Ground-state bootstrap of a double well coupled to three harmonic modes

On the whole of ℝ⁴, with ħ = 1, H = ½(p_x² + p_y² + p_z² + p_w²) + V and
  V = 0.25(x² − 3)² + y² + 3x²y² + 2z² + 2x²z² + 3w² + 0.5x²w².
Bound the ground energy E₀ on both sides.

Bounds, including derived ones, are rounded outwards (lower ones down, upper ones up). Widths, growth factors and percentages come from the printed numbers, and keep two significant digits.

Expanded, V = 0.25x⁴ + 3x²y² + 2x²z² + 0.5x²w² − 1.5x² + y² + 2z² + 3w² + 2.25. The ground state is invariant under w → −w, z → −z, y → −y and x → −x. The partial derivatives of V are
  V_x = x³ + 6xy² + 4xz² + xw² − 3x
  V_y = 6x²y + 2y
  V_z = 4x²z + 4z
  V_w = x²w + 6w
Stationarity, ⟨[H, O]⟩ = 0, gives
  O = xp_x: ⟨p_x²⟩ = ⟨x⁴⟩ + 6⟨x²y²⟩ + 4⟨x²z²⟩ + ⟨x²w²⟩ − 3⟨x²⟩
  O = yp_y: ⟨p_y²⟩ = 6⟨x²y²⟩ + 2⟨y²⟩
  O = zp_z: ⟨p_z²⟩ = 4⟨x²z²⟩ + 4⟨z²⟩
  O = wp_w: ⟨p_w²⟩ = ⟨x²w²⟩ + 6⟨w²⟩
So E₀ = ⟨ε⟩, with ε = 0.75x⁴ + 9x²y² + 6x²z² + 1.5x²w² − 3x² + 2y² + 4z² + 6w² + 2.25.

Every state has ⟨O†O⟩ ≥ 0, and the ground state also has ⟨O†[H, O]⟩ ≥ 0, as O cannot lower its energy. For O = ∂_x + W, with a polynomial W, these are ⟨P⟩ ≥ 0 and ⟨N⟩ ≥ 0, where
  P = xV_x + W² − W_x, N = ½V_xx − 2WV_x + 0.5|∇W|², and likewise in the other variables.

From below:
  O = ∂_x + 0.2x: P₁ = x⁴ + 6x²y² + 4x²z² + x²w² − 2.96x² − 0.2
  O = ∂_y + 1.4y: P₂ = 6x²y² + 3.96y² − 1.4
  O = ∂_z + 2z: P₃ = 4x²z² + 8z² − 2
  O = ∂_w + 2.4w: P₄ = x²w² + 11.76w² − 2.4
  ε − 0.5P₁ − 0.5P₂ − 0.5P₃ − 0.5P₄ = 0.25x⁴ + 3x²y² + 2x²z² + 0.5x²w² − 1.52x² + 0.02y² + 0.12w² + 5.25
This equals 2.9 + 0.02y² + 3x²y² + 2x²z² + 0.12w² + 0.5x²w² + vᵀGv, where the positive pivots of G's Gaussian elimination show that it is a sum of squares:
  v = (x², 1), G = [0.25, −0.76; −0.76, 2.35], pivots ≈ 0.25, 0.040
Hence E₀ ≥ 2.9.

From above:
  O = ∂_x + 4.2x: N₅ = −8.4x⁴ − 50.4x²y² − 33.6x²z² − 8.4x²w² + 26.7x² + 3y² + 2z² + 0.5w² + 7.32
  O = ∂_y + 4.8y: N₆ = −57.6x²y² + 3x² − 19.2y² + 12.52
  O = ∂_z + 4.3z: N₇ = −34.4x²z² + 2x² − 34.4z² + 11.245
  O = ∂_w + 3.1w: N₈ = −6.2x²w² + 0.5x² − 37.2w² + 7.805
  −ε − 0.0915N₅ − 0.119N₆ − 0.122N₇ − 0.163N₈ = 0.0186x⁴ + 2.466x²y² + 1.2712x²z² + 0.2792x²w² − 0.12555x² + 0.0103y² + 0.0138z² + 0.01785w² − 7.053765
This equals −7.3 + 0.0103y² + 2.466x²y² + 0.0138z² + 1.2712x²z² + 0.01785w² + 0.2792x²w² + vᵀGv:
  v = (x², 1), G = [0.0186, −0.062775; −0.062775, 0.246235], pivots ≈ 0.019, 0.034
Hence E₀ ≤ 7.3.

Give weight 1 to x, y, z and w and weight 2 to each momentum. Both conditions, for all O up to a total weight, and stationarity, for products of two such O, form a semidefinite program in the moments. Its least and greatest ⟨H⟩ bound E₀, and its duals are checked exactly. The width between the bounds is relative to the zero-point energy, E₀ − min V ≈ 5.45.

constraints | free moments | lower | upper | width | seconds
⟨V⟩ with position moments only | 14 | 0 | none | — | 0.2
weight 2, without ⟨O†[H, O]⟩ ≥ 0 | 14 | 2.97 | none | — | 0.3
weight 2 (19 operators) | 14 | 2.97 | 7.25 | 0.79 | 0.4
weight 3 (55 operators) | 40 | 5.428 | 5.74 | 0.057 | 0.8
weight 4 (140 operators) | 93 | 5.45385 | 5.478 | 0.0044 | 4
weight 5 (316 operators) | 205 | 5.4542560 | 5.454343 | 1.6×10⁻⁵ | 53

Trial states give E₀ ≤ 5.534 (Hartree product) and E₀ ≤ 5.4542656 (15 oscillator states a variable). The bootstrap's upper bound passes the first at weight 4.

With constraints left out at weight 4, each bound's distance from the opposite end of the best interval, [5.4542560, 5.4542656], grows by the factor in brackets:

restriction | lower | upper
no O above weight 2 mixes variables | 5.33 (×300) | 5.89 (×18)
no O above weight 2 mixes three variables | 5.45383 (×1.0) | 5.480 (×1.1)
⟨O†[H, O]⟩ ≥ 0 only to weight 3, stationarity kept | 5.428 (×63) | 5.74 (×12)
no O of weight 4 acts on x | 5.438 (×39) | 5.71 (×11)
no O of weight 4 acts on y | 5.4444 (×24) | 5.64 (×7.8)

The same constraints bound other means. The further columns are uncertified.

mean of | certified at weight 4 | a loose optimum at weight 2, without ⟨O†[H, O]⟩ ≥ 0 | Hartree product state
x² | [0.671, 0.713] | 3.03 | 0.59
y² | [0.2261, 0.2312] | 0.35 | 0.21
z² | [0.2004, 0.2030] | 0.25 | 0.20
w² | [0.19371, 0.19430] | 0.20 | 0.19
x²y² | [0.1154, 0.1208] | 0 within 10⁻⁴ | 0.13
z²w² | [0.03911, 0.03970] | not fixed | 0.039
y²w² | [0.0442, 0.0454] | not fixed | 0.041
x⁴ | [1.168, 1.268] | 9.16 | 0.89
p_x² | [0.427, 0.461] | 0.083 | 0.45

The covariance of x² and y² is in [−0.050, −0.030], so they are anticorrelated. The variance of z is at least 0.2, so the dipole sum rule makes its polarizability at least 4 × 0.2² ≥ 0.160. A Gaussian with variances 0.53, 0.22, 0.2 and 0.2 gives E₀ ≤ 5.555, above the best upper bound by 1.8% of the zero-point energy.